Temple and Schur bounds for Ni₅ as an edge-capped cubane

All 5 sites are Ni²⁺ (s = 1). H = Σ J Sᵢ·Sⱼ over 8 bonds (model values, cm⁻¹):
J = 9 on 1–5
J = 8 on 1–2, 1–3, 1–4, 2–3, 2–4, 2–5
J = 7 on 3–4
Bound E(S), the lowest energy of total spin S, and find the ground state's spin.

Bounds are rounded outwards (lower ones down, upper ones up), and the squared elements w and the terms of Schur's sum are rounded up. Errors and differences come from the printed numbers.

With S(…) summing spins, H is H₀ = 7 S₃·S₄ + 8 S₁·S(3,4,5) + 8 S(1,3,4,5)·S₂ plus V = S₁·S₅. If S(3,4), S(3,4,5) and S(1,3,4,5) have spins a, b and c, H₀ has Kambe's levels ε = 3.5 a(a+1) − 4 b(b+1) + 4 S(S+1) − 30. Also S₁·S₅ ≥ −1×(1 + 1) = −2.

By Weyl, a sector's nth level is at least its nth ε − 2; ρ is this bound for n = 2. Its first Kambe state has ⟨H⟩ = η ≥ E, where each bond of V adds J × projection factors × the dot product of the groups it joins. V's squared elements w to other states follow from 6j symbols, and only nonzero ones are listed. Temple gives E ≥ η − Σw/(ρ − η) if η < ρ. The Schur complement gives E ≥ L if L < ρ and Σ w/(ε − 2 − L) ≤ η − L.

S = 1, 15 multiplets: (a, b, c) = (2, 3, 2) at ε = −49, (1, 2, 1) at −39, (1, 2, 2) at −39, (0, 1, 0) at −30, …
  η = −49 + 1×(1/3)×(−4) = −151/3, between −50.33334 and −50.33333, and ρ = −41.
  To (2, 2, 2) at −25: w < 0.6223
  Temple: E ≥ −50.33334 − 0.6223/9.33333 ≥ −50.4001.
  Schur: L = −50.36 works, as 0.6223/23.36 ≤ 0.02664 ≤ 0.02666.

S = 0, 6 multiplets: (a, b, c) = (1, 2, 1) at ε = −47, (0, 1, 1) at −38, (2, 2, 1) at −33, (1, 1, 1) at −31, …
  η = −47 + 1×(1/2)×(−3) = −48.5, and ρ = −40.
  To (1, 1, 1) at −31: w < 0.4167
  Temple: E ≥ −48.5 − 0.4167/8.5 ≥ −48.5491.
  Schur: L = −48.5269 works, as 0.4167/15.5269 ≤ 0.02684 ≤ 0.0269.

Diagonalization certifies −50.3580656 ≤ E(1) ≤ −50.3580655. Errors from that upper end, relative to η − E ≈ −50.33333 + 50.3580655 = 0.0247355, with Schur and Ritz keeping the lowest Kambe states exactly:
  Weyl: ≥ −51 (2595%)
  Temple: ≥ −50.4001 (170%)
  1 to 6 states: ≥ −50.36 (7.8%), ≤ −50.33333 (100%)
  11 states: ≥ −50.3580668 (<0.01%), ≤ −50.358033 (0.13%)

For other spins Weyl gives E(2) ≥ −35 from (2, 3, 2), E(3) ≥ −11 from (2, 3, 2), E(4) ≥ 21 from (2, 3, 3), and no less for the rest. So S = 1 is lowest, by between −48.5269 + 50.3580655 = 1.8311655 and −48.5 + 50.3580656 = 1.8580656 cm⁻¹.